The size of the ground state of a potential that changes its power, from energies alone

In the continuum in three dimensions, H = −∇² + V(r) (ħ = 1, mass ½), with V(r) = 0.5r arctan(r). Without its wavefunction, bound the ground state's kinetic energy ⟨T⟩, ⟨r²⟩, ⟨1/r⟩, the probability P of r < 2, and the polarizability α, defined by the second-order shift −½αF² under a potential Fz. Each gap is relative to the middle of its interval.

Bounds are rounded outwards (lower ones down, upper ones up), and the least transition energy Δ is rounded down. Gaps and other percentages come from the printed numbers.

Validated node counts give 1.5600623 < E < 1.5600624 for the ground state, and put the lowest p level above 2.3957308. So every dipole transition costs at least Δ = 0.835668. The Thomas–Reiche–Kuhn sum Σ(Eₙ − E)|⟨n|z|0⟩|² = 1 then gives ⟨r²⟩ ≤ 3/Δ ≤ 3.5900 and ⟨T⟩ ≥ 3Δ/4 ≥ 0.62675 (Bertlmann–Martin).

For any f, the ground-state energy E(δ) of H + δf is concave in δ, with slope ⟨f⟩ at 0. So ⟨f⟩ lies between (E(δ) − E)/δ and (E − E(−δ))/δ, which need only lower bounds on E(±δ) and the upper bound on E. A numerical wavefunction was used to choose the size of δ, but any δ gives valid bounds.

For f = T, which changes the mass:
δ | E(δ) above | lower | E(−δ) above | upper | gap
0.1 | 1.62149 | 0.614 | 1.49458 | 0.655 | 6.5%
0.02 | 1.5726519 | 0.6294 | 1.5473113 | 0.6376 | 1.3%
0.004 | 1.5625930 | 0.6326 | 1.5575252 | 0.6343 | 0.27%

For f = r², H − δf is unbounded below, which gives no upper bound:
δ | E(δ) above | lower
0.02 | 1.62914 | 3.45
0.004 | 1.5742619 | 3.549
0.0008 | 1.5629188 | 3.5705

For f = 1/r:
δ | E(δ) above | lower | E(−δ) above | upper | gap
0.1 | 1.63406 | 0.739 | 1.48427 | 0.758 | 2.5%
0.02 | 1.5750025 | 0.7470 | 1.5450507 | 0.7506 | 0.48%
0.004 | 1.5630560 | 0.74840 | 1.5570657 | 0.74918 | 0.10%

For P, f is 1 inside r = 2 and 0 outside:
δ | E(δ) above | lower | E(−δ) above | upper | gap
0.1 | 1.62592 | 0.658 | 1.49217 | 0.679 | 3.1%
0.02 | 1.5734012 | 0.6669 | 1.5466424 | 0.6710 | 0.61%
0.004 | 1.5627366 | 0.66855 | 1.5573848 | 0.66940 | 0.13%

From ⟨T⟩ ≤ 0.6343, Heisenberg's inequality gives ⟨r²⟩ ≥ 2.25/⟨T⟩ ≥ 3.5472, and its Coulomb version gives ⟨1/r⟩ ≤ √⟨T⟩ ≤ 0.79643. The first is exact for a Gaussian and the second for an exponential. At the uncertified true values, ⟨T⟩ ≈ 0.63347, ⟨r²⟩ ≈ 3.5759 and ⟨1/r⟩ ≈ 0.74879, these two inequalities miss by 0.67% and 6.3%, while the sum rule misses ⟨r²⟩ by 0.39% and ⟨T⟩ by 1.1%.

Altogether 3.5705 ≤ ⟨r²⟩ ≤ 3.59. Since α = 2Σ|⟨n|z|0⟩|²/(Eₙ − E), Cauchy–Schwarz with the sum rule gives α ≥ ⟨r²⟩²/4.5 ≥ 2.832 (Kirkwood), and replacing each denominator by Δ gives α ≤ 2⟨r²⟩/(3Δ) ≤ 2.864.

The same steps for other parameters, each with its own small δ:
- V = 4r arctan(r) has Δ = 3.0316 and 2.273 ≤ ⟨T⟩ ≤ 2.289, so 0.9829 ≤ ⟨r²⟩ ≤ 0.9896, which miss the uncertified 0.98766 by 0.48% and 0.20%. Concavity gives ⟨r²⟩ ≥ 0.9865, so 0.216 ≤ α ≤ 0.218.
- V = 30r arctan(r) has Δ = 9.6524 and 7.239 ≤ ⟨T⟩ ≤ 7.26, so 0.3099 ≤ ⟨r²⟩ ≤ 0.3109, which miss the uncertified 0.31062 by 0.23% and 0.090%. Concavity gives ⟨r²⟩ ≥ 0.3103, so 0.0213 ≤ α ≤ 0.0215.